Choosing moments to bound the energy of a seven-site cluster with nine bonds in the Hubbard model

The seven sites have one orbital each, and the nine bonds are 1–2–3–4, 6–7, 1–3, 1–6, 2–4, 2–5 and 3–5. The Hamiltonian is H = −t Σ hᵢⱼ + U Σ nᵢ↑nᵢ↓, where hᵢⱼ = Σσ (c†ᵢσ cⱼσ + h.c.) hops along a bond. Here t = −1 and U = 4, so energies are in units of |t|.

E₀ is the lowest energy of this finite lattice model with seven electrons. Which of 10 families of constraints raise a lower bound on it most cheaply?

Bounds are rounded outwards (lower ones down, upper ones up). Unless stated otherwise, gaps and percentages come from the printed numbers.

The one-electron levels are −2.148, −1.188, −1, 0 (twice), 1.283 and 3.054, so seven free electrons leave an open shell, with one in the two orbitals at 0, at a total of −8.67. With the interaction, the best determinant found gives E₀ ≤ −3.441, and a Lanczos vector of spin 1/2 over 1225 determinants gives E₀ ≤ −3.943. Their difference, 0.502, serves as the correlation energy.

A ground state chosen with total Sᶻ = ½ makes the matrix ⟨A†B⟩ positive semidefinite for A, B in any list of operators, and has ⟨A†(Σnᵢ − 7)⟩ = ⟨A†(Sᶻ − ½)⟩ = 0, so the least ⟨H⟩ under these conditions is a lower bound. The first list has 1, cᵢσ, nᵢ, nᵢ↑nᵢ↓, cᵢ↑cᵢ↓, the spins Sᵢ and their adjoints. Averaging over the four permutations of the sites that preserve H leaves 165 unknown moments, and the bound is −7.971. No state has the optimal moments found. They make site 6 empty, single and double with probabilities p₀ = 0.000, p₁ = 1.000 and p₂ = 0.000, for which Cauchy–Schwarz limits √(⟨h₁₆⟩² + ⟨h₆₇⟩²) to √(8p₁)(√p₀ + √p₂) = 0.00, yet they have √(1.213² + 1.527²) = 1.95.

At site 1 the equations of motion are
  [c₁↑, H] = c₂↑ + c₃↑ + c₆↑ + 4n₁↓c₁↑,
  [n₁↓c₁↑, H] = 4n₁↓c₁↑ + (n₁↓c₂↑ − S⁻₁c₂↓ + c†₂↓c₁↑c₁↓) + (n₁↓c₃↑ − S⁻₁c₃↓ + c†₃↓c₁↑c₁↓) + (n₁↓c₆↑ − S⁻₁c₆↓ + c†₆↓c₁↑c₁↓).
They suggest some of these 10 candidates, each taken together with adjoints, spin-rotated images and i ↔ j:
- Hubbard operators: nᵢ↓cᵢ↑ on the 7 sites
- bond hops: c†ᵢσ cⱼσ′ on the 9 bonds
- bond pairs: cᵢσ cⱼσ′ on the 9 bonds
- spin-dressed electrons: Sᶻᵢcⱼ↑ + S⁻ᵢcⱼ↓ on the 9 bonds
- charge-dressed electrons: nᵢcⱼ↑ on the 9 bonds
- electron triples: cᵢ↑cᵢ↓cⱼ↑ on the 9 bonds
- exchange operators: Sᵢ·Sⱼ on the 9 bonds
- distant hops: c†ᵢσ cₖσ′ on the 6 pairs i, k two bonds apart
- distant pairs: cᵢσ cₖσ′ on the 6 pairs i, k two bonds apart
- three-site density matrices: ρ ⪰ 0 on the 12 connected triples

Each round tries every candidate left. The table gives the share of the remaining gap that it closes, and in brackets the moments that it adds. Of those that close at least 2% and a third of the round's largest share, the best per added moment is kept. A row ends when its family is kept. We stop after six rounds. Figures for sets whose bounds aren't printed use unrounded values.

candidate | round 1 | round 2 | round 3 | round 4 | round 5 | round 6
Hubbard operators | 76% (68)
bond hops | 79% (264) | 37% (246) | 19% (196) | 7% (172) | 2% (142) | 8% (101)
bond pairs | 52% (130) | 5% (112) | 1% (91) | 9% (173) | 18% (133)
spin-dressed electrons | 0% (202) | 72% (236)
charge-dressed electrons | 57% (188) | 21% (216) | 20% (308) | 23% (308)
electron triples | 0% (160) | 0% (140) | 0.4% (124) | 2% (124) | 4% (108) | 0.3% (88)
exchange operators | 0% (68) | 0% (68) | 1% (60) | 0.1% (60) | 0% (53) | 0% (53)
distant hops | 3% (183) | 0% (169) | 24% (140) | 6% (115) | 3% (97) | 1% (78)
distant pairs | 3% (78) | 0% (64) | 22% (64)
three-site density matrices | 70% (833) | 60% (783) | 54% (649) | 42% (642) | 42% (523) | 37% (488)

round | added | moments | largest block | seconds for the kept set | E₀ ≥ | gap/correlation energy
1 | Hubbard operators | 233 | 14 | 0.07 | −4.907 | 192%
2 | spin-dressed electrons | 469 | 19 | 0.2 | −4.214 | 54%
3 | distant pairs | 533 | 19 | 0.3 | −4.155 | 42%
4 | charge-dressed electrons | 841 | 28 | 0.5 | −4.107 | 33%
5 | bond pairs | 974 | 28 | 0.7 | −4.077 | 27%
6 | three-site density matrices | 1462 | 28 | 2.0 | −4.028 | 17%

The spin-dressed electrons work together with the Hubbard operators: they raise the bound by under 0.001 in round 1, but by 0.693 in round 2. Once the Hubbard operators are in, the gain from bond hops falls from 3.179 to 0.352. Leaving one family out of the final set multiplies its gap by 1.80 (Hubbard operators), 2.9 (spin-dressed electrons), 1.03 (distant pairs), 1.20 (charge-dressed electrons), 1.14 (bond pairs) and 1.58 (three-site density matrices).

Here are some uncertified moments of the optima found, beside the symmetry-averaged trial state's. Spin correlations are left out where the energy needn't fix them yet.

moment | round 1 | round 2 | round 6 | trial state
⟨n₁⟩ | 0.987 | 0.994 | 1.012 | 1.023
⟨n₂⟩ | 1.034 | 1.014 | 0.982 | 0.952
⟨n₄⟩ | 0.991 | 1.001 | 1.016 | 1.032
⟨n₆⟩ | 0.975 | 0.985 | 0.996 | 1.004
⟨n₇⟩ | 0.988 | 0.991 | 0.997 | 1.003
⟨n₁↑n₁↓⟩ | 0.079 | 0.094 | 0.104 | 0.106
⟨n₂↑n₂↓⟩ | 0.111 | 0.116 | 0.088 | 0.065
⟨n₄↑n₄↓⟩ | 0.048 | 0.064 | 0.073 | 0.083
⟨n₆↑n₆↓⟩ | 0.091 | 0.093 | 0.101 | 0.103
⟨n₇↑n₇↓⟩ | 0.051 | 0.057 | 0.063 | 0.068
⟨h₁₂⟩ | −0.646 | −0.622 | −0.648 | −0.626
⟨h₁₆⟩ | −1.002 | −0.977 | −0.940 | −0.847
⟨h₂₃⟩ | −0.688 | −0.528 | −0.277 | −0.095
⟨h₂₄⟩ | −0.725 | −0.687 | −0.686 | −0.712
⟨h₆₇⟩ | −1.178 | −1.134 | −1.131 | −1.194
⟨S₁·S₂⟩ | – | −0.226 | −0.235 | −0.243
⟨S₁·S₆⟩ | – | −0.334 | −0.299 | −0.252
⟨S₂·S₃⟩ | – | 0.008 | 0.090 | 0.165
⟨S₂·S₄⟩ | – | −0.291 | −0.299 | −0.339

The mean occupations per one-electron orbital, each rounded on its own, are:

level | round 1 | round 2 | round 6 | trial state
−2.148 | 1.879 | 1.867 | 1.843 | 1.855
−1.188 | 1.703 | 1.721 | 1.725 | 1.722
−1.000 | 1.379 | 1.278 | 1.121 | 1.000
0.000 | 0.902 | 0.886 | 0.960 | 1.001
1.283 | 0.197 | 0.230 | 0.258 | 0.277
3.054 | 0.041 | 0.133 | 0.134 | 0.144

With the multipliers checked in interval arithmetic, the families kept give −4.028 ≤ E₀ ≤ −3.943. For other values of U, here is the bracket with the first list and Hubbard operators, and the share of it that one more family closes.

U | −8 | −2 | 1 | 2 | 8 | 16
E₀ ≤ | −28.351 | −12.779 | −7.015 | −5.593 | −2.419 | −1.307
E₀ ≥ | −29.510 | −13.099 | −7.156 | −6.229 | −3.345 | −1.956
bond hops | 25% | 28% | 29% | 39% | 32% | 25%
bond pairs | 0% | 0% | 0.3% | 8% | 6% | 6%
spin-dressed electrons | 22% | 26% | 56% | 65% | 79% | 82%
charge-dressed electrons | 43% | 39% | 38% | 25% | 19% | 16%
electron triples | 0% | 0% | 0% | 0% | 0% | 0%
exchange operators | 0% | 0% | 0% | 0% | 0% | 0%
distant hops | 1% | 1% | 0% | 0% | 0% | 0%
distant pairs | 0% | 0% | 0% | 0% | 0% | 0%
three-site density matrices | 68% | 59% | 59% | 60% | 67% | 70%